Effective mass along ∇z from the ground state's density, in an orthorhombic lattice with space group Pmma

In the infinite continuum, H = −∇² + (∇²√ρ)/√ρ has ground state √ρ, where

ρ = 1 + 0.2 C₁ − 0.4 C₂ + 0.6 C₃
C₁ = cos z
C₂ = sin x sin z
C₃ = cos y cos z

The coordinates are the phases of the reciprocal basis vectors, in which ∇² = ∂x² + 1.5∂y² + 0.5∂z². For small k along ∇z the lowest band is φ|k|². Bound φ = m/m*, which is also a mean-field condensate's superfluid fraction at this density.

Bounds are rounded outwards (lower ones down, upper ones up). Percentages come from the printed numbers.

For periodic u, the state √ρ exp(iκ(z + u)) has energy κ²J, where J = ⟨ρ|∇(z + u)|²⟩ is a mean over the cell. The best u is exact to order κ², so φ = min J/0.5. Subdividing the cell proves 0.1 ≤ ρ ≤ 1.9, so φ ≥ 0.1. By Cauchy–Schwarz, any conserved current also gives a lower bound. A uniform one gives φ ≥ 1/⟨1/ρ⟩ ≥ 0.79, and straight streamlines (Leggett) the mean of each line's harmonic mean, φ ≥ 0.82. At fixed z, ρ averages to 1 + 0.2 cos z, so the best u(z) gives the harmonic mean of that, φ ≤ 0.980.

Any u has a residual r = ∇·ρ∇(z + u), and correcting it would lower J by exactly ⟨r (−∇·ρ∇)⁻¹ r⟩. Replacing ρ there by its extremes puts the minimum between J − R/0.1 and J − R/1.9, where R = ⟨r (−∇²)⁻¹ r⟩. These eleven waves are needed, with −∇²f = tf:

wave | t | mean square
f₁ = sin z | 0.5 | 1/2
f₂ = sin x cos z | 1.5 | 1/4
f₃ = cos y sin z | 2 | 1/4
f₄ = sin x | 1 | 1/2
f₅ = sin 2z | 2 | 1/2
f₆ = sin x cos y | 2.5 | 1/4
f₇ = sin x cos 2z | 3 | 1/4
f₈ = cos y sin 2z | 3.5 | 1/4
f₉ = sin x cos y cos 2z | 4.5 | 1/8
f₁₀ = cos 2x sin 2z | 6 | 1/4
f₁₁ = cos 2y sin 2z | 8 | 1/4

∇z·∇C₁ = −0.5 f₁, ∇z·∇C₂ = 0.5 f₂ and ∇z·∇C₃ = −0.5 f₃. So u = 0 has r = −0.1 f₁ − 0.2 f₂ − 0.3 f₃ and R = 0.1²×(1/2)/0.5 + 0.2²×(1/4)/1.5 + 0.3²×(1/4)/2 ≈ 0.02792, giving 0.441 ≤ φ ≤ 0.971, which gains nothing from below. Next vary u in f₁, f₂ and f₃.

−∇·(C₁∇f₁) = (1/2) f₅
−∇·(C₂∇f₁) = −(1/2) f₇
−∇·(C₃∇f₁) = (1/2) f₈
−∇·(C₁∇f₂) = (1/2) f₄ + f₇
−∇·(C₂∇f₂) = (1/4) f₅ − (3/4) f₁₀
−∇·(C₃∇f₂) = (1/2) f₆ + f₉
−∇·(C₁∇f₃) = (5/4) f₈
−∇·(C₂∇f₃) = (3/4) f₆ − (5/4) f₉
−∇·(C₃∇f₃) = (1/4) f₅ + f₁₁

With coefficients c₁, c₂ and c₃, J = 0.5 + 0.1 c₁ + 0.1 c₂ + 0.15 c₃ + 0.25 c₁² + 0.375 c₂² + 0.5 c₃². Near its minimum, u = −0.2 f₁ − 0.13 f₂ − 0.15 f₃ has J ≈ 0.4721 and
r = −0.005 f₂ + 0.013 f₄ + 0.0295 f₅ − 0.006 f₆ + 0.066 f₇ + 0.0975 f₈ + 0.153 f₉ + 0.039 f₁₀ + 0.09 f₁₁.
Then R ≈ 0.00232 (its largest parts being 29% from f₈, 28% from f₉ and 16% from f₇), so 0.897 ≤ φ ≤ 0.942. The best u has the symmetry of ∇z·∇ρ, and all such waves up to a cutoff give:

symmetrized waves in u | J/0.5 ≤ | φ ≥ | φ ≤ | width/(1 − φ) | time
5 with t ≤ 2 | 0.944 | 0.901 | 0.942 | 66% | 7 ms
12 with t ≤ 4.5 | 0.940 | 0.926 | 0.940 | 23% | 1 ms
27 with t ≤ 9 | 0.9385 | 0.9352 | 0.9383 | 5.0% | 4 ms
61 with t ≤ 17 | 0.93800 | 0.93742 | 0.93797 | 0.89% | 6 ms
136 with t ≤ 30.5 | 0.937906 | 0.937849 | 0.937903 | 0.087% | 6 ms
300 with t ≤ 54.5 | 0.9378959 | 0.9378910 | 0.9378957 | 0.0076% | 11 ms
663 with t ≤ 95.5 | 0.93789493 | 0.93789471 | 0.93789492 | 0.00034% | 43 ms

So 1.06621752 ≤ m*/m ≤ 1.06621777. Second order in ρ − 1 gives 1 − 0.02792/0.5, which is provably too high, by about 10% of 1 − φ. Along ∇x, φ lies in [0.9713, 0.9714], so that direction is lighter. Along ∇y, φ lies in [0.9235, 0.9236], so that direction is heavier.

Changing the modulation gives:

ρ | second order | certified φ
1 + 0.1 C₁ − 0.2 C₂ + 0.3 C₃ | 0.9860 | [0.9857, 0.9858]
1 − 0.4 C₂ + 0.6 C₃ | 0.9642 | [0.9617, 0.9618]
1 + 0.2 C₁ + 0.6 C₃ | 0.9575 | [0.9539, 0.9540]
1 + 0.2 C₁ − 0.4 C₂ | 0.9667 | [0.9655, 0.9656]